OHe⁹⁺ at a bond length of 0.4, lowest π state: bounding the mean inverse distance from the nucleus of charge 8 from both sides by a moment bootstrap

An electron moves around two fixed nuclei on the z axis: A, of charge 8, at z = −0.2, and B, of charge 2, at z = 0.2. Its distances are a from A and b from B. E is the lowest level with angular momentum 1 about the z axis. In atomic units, without the constant Coulomb energy between A and B,
  H = −∇²/2 + V, with V = −8/a − 2/b.
Take it as known from a trial state that E ≤ −11.36079. The trial state's other means are not bounds, however. The task is to bound the mean inverse distance from the nucleus of charge 8 in the exact state, without a basis set.

The configurations are |a − b| ≤ 0.4 ≤ a + b. Let c = (a² + b² − 0.16)/(2ab), the cosine of the angle between the directions to A and B. The lowest state is unique and has no nodes beyond those that its symmetry forces, so it is χ times a function of a and b, where χ = x + iy. As ∇²χ = 0, ∇²(χf) = χΔf, where Δf = ∇²f + 2∇χ·∇f/χ. Then
  |∇a|² = 1, |∇b|² = 1, ∇a·∇b = c, Δa = 4/a, Δb = 4/b.
The quantity to bound is the mean of O = 1/a. In the trial state, which comes from a large variational calculation, this mean is about 2.216 (computed).

Let ψ be the lowest state, ⟨X⟩ the mean of X with weight |ψ|², and g = ∇ ln(ψ/χ). For any function f, ⟨f(H − E)⟩ = 0, which after integrating by parts reads
  ⟨f|g|²/2 + f(V − E) − Δf/4⟩ = 0.
For any vector field Y, integrating by parts gives
  ⟨Y·g + div Y/2⟩ = 0,
where div includes the weight |χ|², so that div(h∇v) = ∇h·∇v + hΔv. Here Y and ∇f must stay bounded near the charges, have no jumps, and grow at most like a power, so that no boundary term is left. The bootstrap keeps a few of these identities, forgets that they come from a wave function, and allows any probability distribution of the configuration and of g that satisfies them. The bound is the most extreme mean of any allowed distribution. An identity that this distribution already satisfies can't improve it alone. One that it violates may not either, if other distributions tie with it. To prove a bound, add the identities with multipliers, so that f and Y become sums. Completing the square in g gives
  ⟨f(V − E) − Δf/4 + div Y/2 − |Y|²/(2f)⟩ ≤ 0, provided that f ≥ 0.
As f ≥ 0, this stays true with E raised to −11.36079. Call the function in these brackets U. Then if O + U ≥ C everywhere, ⟨O⟩ ≥ C, and if O − U ≤ C everywhere, ⟨O⟩ ≤ C. “Proved” means that this was verified rigorously for all configurations by Bernstein subdivision. Proved bounds are rounded outwards. Limits are for ε → 0⁺, and a vanishing probability can still add to a mean that is large there. The distributions are rounded, so they meet even the kept identities only to within about 3% of their terms.

Each round scans a list of 26 simple identities for single additions, taking each f with its matching Y. It also looks for groups, by adding all the identities up to some degree and, if they gain, dropping the least useful in turn. It sets aside additions that gain too little, are numerically doubtful, or would bring more than 6 new identities or 14 in all. Of the rest it keeps the one with the largest estimate of ln(old gap/new gap)/(n + 1), even if another has a better bound. Here n is the number of identities added, and the gap is to the trial state's mean of O. Any other additions shown are picked afterwards, and only if their bounds are worse and don't nearly tie. The tests on the distributions also come afterwards, and play no part in the choice.

First the lower bound. Start with (1), (2) and (3):
  (1) f = 1: ⟨|g|²⟩/2 − 8⟨1/a⟩ − 2⟨1/b⟩ − E = 0.
  (2) Y = ∇a: ⟨∇a·g⟩ + 2⟨1/a⟩ = 0.
  (3) Y = ∇b: ⟨∇b·g⟩ + 2⟨1/b⟩ = 0.
With f = 0.3 and Y = 0.7∇a + 0.3∇b, ⟨O⟩ ≥ 1.74 is proved.
The allowed distribution with the smallest ⟨O⟩ is about this one (computed), which no wave function has:
  probability 1 at a = 1, b = 1.4 (on the axis, on the side of A), with g = −2.33∇a − ∇b
  probability ε at a = 0.4 + ε, b = ε (at B), with g = −2.33∇a − ∇b
  probability 0.75ε at a = ε, b = 0.4 + ε (at A), with g = −2.33∇a − ∇b

Round 1. Some of the candidate identities, tested on this distribution with E = −11.36079:
  (4) Y = b∇a: ⟨b∇a·g⟩ + 2⟨b/a⟩ + ⟨c⟩/2 = 0.
    Here the left side is −4.66 + 3.40 + 0.50 ≈ −0.76.
  (5) Y = b∇b: ⟨b∇b·g⟩ + 5/2 = 0.
    Here the left side is −4.66 + 2.50 ≈ −2.16.
  (6) f = a: ⟨a|g|²⟩/2 − ⟨1/a⟩ − 8 − 2⟨a/b⟩ − E⟨a⟩ = 0.
    Here the left side is 5.5 − 1.8 − 8.0 − 2.2 + 11.4 ≈ 4.9.
  (7) Y = a∇b: ⟨a∇b·g⟩ + 2⟨a/b⟩ + ⟨c⟩/2 = 0.
    Here the left side is −3.33 + 2.23 + 0.50 ≈ −0.60.
  (8) Y = a∇a: ⟨a∇a·g⟩ + 5/2 = 0.
    Here the left side is −3.33 + 2.50 ≈ −0.83.
  (9) f = b: ⟨b|g|²⟩/2 − ⟨1/b⟩ − 2 − 8⟨b/a⟩ − E⟨b⟩ = 0.
    Here the left side is 7.8 − 1.7 − 2.0 − 13.6 + 15.9 ≈ 6.4.
  (10) f = b²: ⟨b²|g|²⟩/2 − 5/2 − 8⟨b²/a⟩ − 2⟨b⟩ − E⟨b²⟩ = 0.
    Here the left side is 10.9 − 2.5 − 16.6 − 2.8 + 22.3 ≈ 11.3.
  (11) Y = b²∇a: ⟨b²∇a·g⟩ + 2⟨b²/a⟩ + ⟨bc⟩ = 0.
    Here the left side is −6.53 + 4.16 + 1.40 ≈ −0.97.
  (12) Y = b²∇b: ⟨b²∇b·g⟩ + 3⟨b⟩ = 0.
    Here the left side is −6.53 + 4.20 ≈ −2.33.
Adding identities to those kept so far would give (computed):
  (4), (5), (6), (7) and (8): ⟨O⟩ ≥ 2.13
  (4), (5) and (9): ⟨O⟩ ≥ 1.91
  (6), (7) and (8): ⟨O⟩ ≥ 2.01
  (10), (11) and (12): ⟨O⟩ ≥ 1.81
Keep (4), (5), (6), (7) and (8). Leaving one of them out would give, for example (computed):
  (4), (5), (6) and (7) alone: ⟨O⟩ ≥ 2.03
  (4), (5), (6) and (8) alone: ⟨O⟩ ≥ 2.01
With f = 0.2594 + 0.63a and Y = (0.794 + 2a + 0.474b)∇a + (0.25 + 0.9a − 0.4b)∇b, ⟨O⟩ ≥ 2.123 is proved.
The allowed distribution with the smallest ⟨O⟩ is about this one (computed), which no wave function has:
  probability 0.558 at a = 0.39, b = 0.53 (on the side of A), with g = −3.61∇a − 0.77∇b
  probability 0.21 at a = 0.88, b = 0.48 (on the axis, on the side of B), with g = −3.42∇a − 1.04∇b
  probability 0.2 at a = 0.83, b = 1.23 (on the axis, on the side of A), with g = −3.88∇a − 0.65∇b
  probability 0.032 at a = 0.15, b = 0.25 (between A and B, on the side of A), with g = −3.43∇a − 0.81∇b

Round 2. Some of the candidate identities, tested on this distribution with E = −11.36079:
  (13) f = a²: ⟨a²|g|²⟩/2 − 5/2 − 2⟨a²/b⟩ − 8⟨a⟩ − E⟨a²⟩ = 0.
    Here the left side is 3.77 − 2.50 − 1.23 − 4.59 + 4.39 ≈ −0.16.
  (14) Y = a²∇b: ⟨a²∇b·g⟩ + 2⟨a²/b⟩ + ⟨ac⟩ = 0.
    Here the left side is −1.62 + 1.23 + 0.49 ≈ 0.10.
  (15) f = ab: ⟨ab|g|²⟩/2 − ⟨a/b⟩ − ⟨b/a⟩ − 2⟨a⟩ − 8⟨b⟩ − ⟨c⟩/2 − E⟨ab⟩ = 0.
    Here the left side is 3.98 − 0.95 − 1.22 − 1.15 − 5.20 − 0.37 + 4.65 ≈ −0.26.
  (16) Y = ab∇a: ⟨ab∇a·g⟩ + 5⟨b⟩/2 + ⟨ac⟩/2 = 0.
    Here the left side is −1.80 + 1.63 + 0.24 ≈ 0.07.
  (17) Y = ab∇b: ⟨ab∇b·g⟩ + 5⟨a⟩/2 + ⟨bc⟩/2 = 0.
    Here the left side is −1.68 + 1.43 + 0.27 ≈ 0.02.
  (18) Y = a²∇a: ⟨a²∇a·g⟩ + 3⟨a⟩ = 0.
    Here the left side is −1.70 + 1.72 ≈ 0.02.
  (9) as above.
    Here the left side is 6.11 − 1.78 − 2.00 − 9.78 + 7.39 ≈ −0.06.
Adding identities to those kept so far would give (computed):
  (15), (16) and (17): ⟨O⟩ ≥ 2.176
  (13), (14) and (18): ⟨O⟩ ≥ 2.179
  (9): ⟨O⟩ ≥ 2.128
Keep (13), (14) and (18). Leaving one of them out would give, for example (computed):
  (13) and (14) alone: ⟨O⟩ ≥ 2.175
  (13) and (18) alone: no gain (meaning under about 1% of what is left to gain)
With f = 0.1143 + 0.833a + 0.021a² and Y = (0.414 + 3.7a − 0.098b − 0.8a²)∇a + (0.067 + 0.6a − 0.248b + 0.9a²)∇b, ⟨O⟩ ≥ 2.177 is proved.
The allowed distribution with the smallest ⟨O⟩ is about this one (computed), which no wave function has:
  probability 0.778 at a = 0.47, b = 0.6 (on the side of A), with g = −3.76∇a − 0.78∇b
  probability 0.099 at a = 0.96, b = 0.56 (on the axis, on the side of B), with g = −3.4∇a − 1.43∇b
  probability 0.093 at a = 1.07, b = 1.47 (on the axis, on the side of A), with g = −3.22∇a − 1.34∇b
  probability 0.03 at a = 0.1, b = 0.3 (between A and B, on the side of A), with g = −3.77∇a − 0.31∇b
  probability 0.13ε at a = 0.4 + ε, b = ε (at B), with g = −3.92∇a − ∇b
  probability 0.041ε at a = ε, b = 0.4 + ε (at A), with g = −3.28∇a + 0.28∇b
  probability 0.0048ε² at a = 1/ε, b = 1/ε + 0.4 (far away, on the axis, on the side of A), with g = 38.1∇a − 42.9∇b

Round 3. Some of the candidate identities, tested on this distribution with E = −11.36079:
  (16) as above.
    Here the left side is −1.90 + 1.67 + 0.23 ≈ 0.00.
  (15) as above.
    Here the left side is 4.30 − 0.91 − 1.29 − 1.13 − 5.34 − 0.37 + 4.82 ≈ 0.08.
  (9) as above.
    Here the left side is 6.6 − 1.8 − 2.0 − 10.3 + 7.6 ≈ 0.1.
  (17) as above.
    Here the left side is −1.73 + 1.41 + 0.27 ≈ −0.05.
  (12) as above.
    Here the left side is −2.08 + 2.00 ≈ −0.08.
Adding identities to those kept so far would give (computed):
  (16): no gain
  (9): ⟨O⟩ ≥ 2.183
  (17): ⟨O⟩ ≥ 2.181
  (15), (16) and (17): ⟨O⟩ ≥ 2.210
  (12): ⟨O⟩ ≥ 2.180
Keep (15), (16) and (17). Leaving one of them out would give, for example (computed):
  (15) and (16) alone: ⟨O⟩ ≥ 2.203
  (15) and (17) alone: ⟨O⟩ ≥ 2.196
With f = 0.24917 + 0.9274a − 0.358a² + 0.359ab and Y = (0.946 + 3.1a + 0.2176b − 2a² + 2.1ab)∇a + (0.138 + 1.135a − 0.02b + 0.3a² − 0.4ab)∇b, ⟨O⟩ ≥ 2.2095 is proved.

Now the upper bound. Start with (1), (2) and (3).
With f = 0.3 and Y = 1.7∇a + 0.3∇b, ⟨O⟩ ≤ 3.26 is proved.
The allowed distribution with the largest ⟨O⟩ is about this one (computed), which no wave function has:
  probability 1 at a = 1, b = 1.4 (on the axis, on the side of A), with g = −5.67∇a − ∇b
  probability 2.5ε at a = 0.4 + ε, b = ε (at B), with g = −5.67∇a − ∇b
  probability 2.3ε at a = ε, b = 0.4 + ε (at A), with g = −5.67∇a − ∇b

Round 1. Some of the candidate identities, tested on this distribution with E = −11.36079:
  (9) as above.
    Here the left side is 31.1 − 3.2 − 2.0 − 18.6 + 15.9 ≈ 23.2.
  (4) as above.
    Here the left side is −9.34 + 4.64 + 0.50 ≈ −4.20.
  (5) as above.
    Here the left side is −9.34 + 2.50 ≈ −6.84.
  (6) as above.
    Here the left side is 22.2 − 3.3 − 8.0 − 3.4 + 11.4 ≈ 18.9.
  (8) as above.
    Here the left side is −6.67 + 2.50 ≈ −4.17.
  (7) as above.
    Here the left side is −6.67 + 3.43 + 0.50 ≈ −2.74.
Adding identities to those kept so far would give (computed):
  (4), (5) and (9): ⟨O⟩ ≤ 3.05
  (6), (7) and (8): ⟨O⟩ ≤ 3.03
  (4), (6), (8) and (9): ⟨O⟩ ≤ 2.44
Keep (4), (6), (8) and (9). Leaving one of them out would give, for example (computed):
  (4), (6) and (9) alone: ⟨O⟩ ≤ 2.77
  (4), (8) and (9) alone: ⟨O⟩ ≤ 2.68
With f = 0.658 − 0.62a + 0.62b and Y = (2.7 − 3a + 3b)∇a + 0.77∇b, ⟨O⟩ ≤ 2.45 is proved.
The allowed distribution with the largest ⟨O⟩ is about this one (computed), which no wave function has:
  probability 0.68 at a = 0.46, b = 0.42 (on the side of B), with g = −4.07∇a − 1.2∇b
  probability 0.32 at a = 0.33, b = 0.73 (on the axis, on the side of A), with g = −4.3∇a − 0.85∇b
  probability 0.035ε at a = 1/ε, b = 1/ε + 0.4 (far away, on the axis, on the side of A), with g = −4.3∇a − 0.85∇b
  probability 0.032ε at a = 1/ε + 0.4, b = 1/ε (far away, on the axis, on the side of B), with g = −3.66∇a − 1.88∇b

Round 2. Some of the candidate identities, tested on this distribution with E = −11.36079:
  (5) as above.
    Here the left side is −2.59 + 2.50 ≈ −0.09.
  (13) as above.
    Here the left side tends to +∞.
  (18) as above.
    Here the left side tends to −∞.
  (14) as above.
    Here the left side tends to −∞.
  (7) as above.
    Here the left side is −2.03 + 1.78 + 0.36 ≈ 0.11.
Adding identities to those kept so far would give (computed):
  (5): ⟨O⟩ ≤ 2.424
  (13), (14) and (18): ⟨O⟩ ≤ 2.293
  (7): no gain
Keep (13), (14) and (18). Leaving one of them out would give, for example (computed):
  (13) and (14) alone: ⟨O⟩ ≤ 2.323
  (13) and (18) alone: ⟨O⟩ ≤ 2.313
With f = 0.937 − 1.4a + 0.556b + 0.25a² and Y = (3.38 − 6a + 2.8b + 1.4a²)∇a + (0.834 − 0.6a²)∇b, ⟨O⟩ ≤ 2.296 is proved.
The allowed distribution with the largest ⟨O⟩ is about this one (computed), which no wave function has:
  probability 0.33 at a = 0.37, b = 0.29 (on the side of B), with g = −3.52∇a − 1.22∇b
  probability 0.28 at a = 0.81, b = 0.7 (on the side of B), with g = −3.93∇a − 1.24∇b
  probability 0.2 at a = 0.66, b = 1.06 (on the axis, on the side of A), with g = −4.21∇a − 0.81∇b
  probability 0.19 at a = 0.25, b = 0.65 (on the axis, on the side of A), with g = −3.93∇a − 0.83∇b

Round 3. Some of the candidate identities, tested on this distribution with E = −11.36079:
  (11) as above.
    Here the left side is −2.30 + 1.81 + 0.53 ≈ 0.04.
  (15) as above.
    Here the left side is 4.42 − 0.94 − 1.32 − 1.06 − 5.02 − 0.36 + 4.15 ≈ −0.13.
  (16) as above.
    Here the left side is −1.78 + 1.57 + 0.21 ≈ 0.00.
  (17) as above.
    Here the left side is −1.67 + 1.32 + 0.27 ≈ −0.08.
  (5) as above.
    Here the left side is −2.78 + 2.50 ≈ −0.28.
Adding identities to those kept so far would give (computed):
  (11): ⟨O⟩ ≤ 2.292
  (15), (16) and (17): ⟨O⟩ ≤ 2.263
  (17): ⟨O⟩ ≤ 2.276
  (5): ⟨O⟩ ≤ 2.258
Keep (5). With f = 1.1725 − 1.41a + 0.293b + 0.3a² and Y = (4.28 − 5.9a + 1.8b + 1.4a²)∇a + (0.873 − 0.27b − 0.4a²)∇b, ⟨O⟩ ≤ 2.26 is proved.
The allowed distribution with the largest ⟨O⟩ is about this one (computed), which no wave function has:
  probability 0.477 at a = 0.78, b = 0.84 (on the side of A), with g = −4.07∇a − 0.8∇b
  probability 0.45 at a = 0.3, b = 0.5 (on the side of A), with g = −3.83∇a − 0.76∇b
  probability 0.073 at a = 0.46, b = 0.19 (on the side of B), with g = −3.43∇a − 1.15∇b

Round 4. Some of the candidate identities, tested on this distribution with E = −11.36079:
  (16) as above.
    Here the left side is −1.81 + 1.60 + 0.21 ≈ 0.00.
  (12) as above.
    Here the left side is −1.83 + 1.92 ≈ 0.09.
  (11) as above.
    Here the left side is −2.10 + 1.62 + 0.49 ≈ 0.01.
  (15) as above.
    Here the left side is 4.27 − 0.89 − 1.29 − 1.08 − 5.12 − 0.36 + 4.39 ≈ −0.08.
  (17) as above.
    Here the left side is −1.59 + 1.35 + 0.25 ≈ 0.01.
Adding identities to those kept so far would give (computed):
  (16): no gain
  (12): ⟨O⟩ ≤ 2.255
  (11): no gain
  (11) and (12): ⟨O⟩ ≤ 2.246
  (15), (16) and (17): ⟨O⟩ ≤ 2.257
Keep (11) and (12). With f = 1.289 − 1.294a + 0.095b + 0.29a² and Y = (4.709 − 5.4a + 1.4b + 1.3a² − 0.4b²)∇a + (0.92 − 0.7b − 0.2a² + 0.26b²)∇b, ⟨O⟩ ≤ 2.248 is proved.

Together, 2.2095 ≤ ⟨O⟩ ≤ 2.248.